How low can the energy of OsO₄ go?

108 nonrelativistic electrons move in the continuum among 5 fixed point nuclei: one of charge 76 and four of charge 8. All Coulomb terms are included. E is the infimum of the ground-state energy, in hartrees, over all positions of the nuclei at which balls around them don't overlap, of radius 1.4 bohr for Os and 1 bohr for O. Bound it by hand.

Final and intermediate bounds are rounded outwards (lower ones down, upper ones up) unless marked ≈, with the constant K rounded down. Gaps come from the printed bounds.

1. The united atom. Drop every repulsion, and give a nucleus of charge Z the share Z/108 of the kinetic energy. The Hamiltonian becomes an average of bare atoms of charge 108, whose shells fill as 2, 8, 18, 32, 48:
E ≥ −5832·(2 + 8/4 + 18/9 + 32/16 + 48/25) ≥ −57860.

2. The nearest nucleus. The potential is linear in each nuclear charge, so at worst each is 0 or 76. By Baxter's inequality the whole potential energy is at least −Σ 153/dᵢ, where dᵢ is electron i's distance from the nearest nucleus. The kinetic energy at density ρ is at least K∫ρ^(5/3) (Lieb–Thirring), with K = 2.23 (Frank, Hundertmark, Jex and Nam), and Kρ^(5/3) − Wρ ≥ −cW₊^(5/2) with c = 0.4(0.6/K)^(3/2). Here c ≤ 0.0559. For W = 153/d − 153/0.1, ∫W₊^(5/2) ≤ 5·(5π²/4)·153^(5/2)·√0.1 ≤ 5649000, so
E ≥ −0.0559·5649000 − 108·153/0.1 ≥ −481020.

3. Neutral balls. By Lieb and Oxford, Σ 1/rᵢⱼ averages at least the Hartree energy D less 1.68∫ρ^(4/3). Since 1.68ρ^(4/3) ≤ 0.08ρ^(5/3) + 0.84²ρ/0.08, that costs 0.84²·108/0.08 ≤ 952.6 and leaves K = 2.15, with c ≤ 0.0590. Replace D by its tangent at a set of spherical clouds, each of which screens one nucleus to W = Z(1 − r/R)²/r within a radius R that fits in its ball. By Newton's theorem the clouds' mutual energy cancels the nuclear repulsion. Each cloud's own energy is 2Z²/(3R), and ∫W^(5/2) = (2048π/693)Z^(5/2)√R.
Os, with R = 0.43: 2·76²/(3·0.43) + 0.0590·(2048π/693)·76^(5/2)·√0.43 ≤ 27050
O, with R = 0.9: 2·8²/(3·0.9) + 0.0590·(2048π/693)·8^(5/2)·√0.9 ≤ 141.5
So E ≥ −27050 − 4·141.5 − 952.6 ≥ −28570.

4. Separate atoms as the trial state. For this bound, take the fillings 1s² 2p⁶ 2s² 3d¹⁰ 3s² 3p⁶ 4f¹⁴ 4s² 4p⁶ 4d¹⁰ 5g¹⁶ and 1s² 2p⁶, which needn't be the atom's own. Average over determinants and drop exchange. By Newton's theorem each pair repels by at most ⟨1/r⟩ of its later member, so each subshell sees a point charge Z* and can be hydrogenic. Within a nodeless one there is a further factor 1 − C(4n, 2n)/16ⁿ, at most 5/8 for 1s, 0.73 for 2p, 0.78 for 3d, 0.81 for 4f and 0.83 for 5g. Some combination of hydrogenic 3d and 4d is orthogonal to the 3d already chosen, and serves as 4d with energy at most −Z*²/32; likewise for 2s, 3s, 3p, 4s and 4p.
Os 1s²: Z* = 76 − 5/16 = 75.6875, energy −2·75.6875²/2 ≤ −5728
Os 2p⁶: Z* = 76 − 2 − 2.5·0.73 = 72.175, energy −6·72.175²/8 ≤ −3906
Os 2s²: Z* = 76 − 8 − 0.5 = 67.5, energy −2·67.5²/8 ≤ −1139
Os 3d¹⁰: Z* = 76 − 10 − 4.5·0.78 = 62.49, energy −10·62.49²/18 ≤ −2169
Os 3s²: Z* = 76 − 20 − 0.5 = 55.5, energy −2·55.5²/18 ≤ −342
Os 3p⁶: Z* = 76 − 22 − 2.5 = 51.5, energy −6·51.5²/18 ≤ −884
Os 4f¹⁴: Z* = 76 − 28 − 6.5·0.81 = 42.735, energy −14·42.735²/32 ≤ −798
Os 4s²: Z* = 76 − 42 − 0.5 = 33.5, energy −2·33.5²/32 ≤ −70
Os 4p⁶: Z* = 76 − 44 − 2.5 = 29.5, energy −6·29.5²/32 ≤ −163
Os 4d¹⁰: Z* = 76 − 50 − 4.5 = 21.5, energy −10·21.5²/32 ≤ −144
Os 5g¹⁶: Z* = 76 − 60 − 7.5·0.83 = 9.775, energy −16·9.775²/50 ≤ −30
O 1s²: Z* = 8 − 5/16 = 7.6875, energy −2·7.6875²/2 ≤ −59.09
O 2p⁶: Z* = 8 − 2 − 2.5·0.73 = 4.175, energy −6·4.175²/8 ≤ −13.07
Adding the atoms, E ≤ −15373 − 4·72.16 ≤ −15660.

Result: −28570 ≤ E ≤ −15660. Relative to the trial state's total binding, 15660, the gaps are 269% (united atom), 2972% (Baxter and Lieb–Thirring) and 82.4% (neutral balls). Step 1 isn't extensive: for 5 copies of OsO₄ the united atom gives −145800·(2 + 8/4 + 18/9 + 32/16 + 50/25 + 72/36 + 98/49 + 128/64 + 132/81) ≈ −2570000, below step 2's −2405100.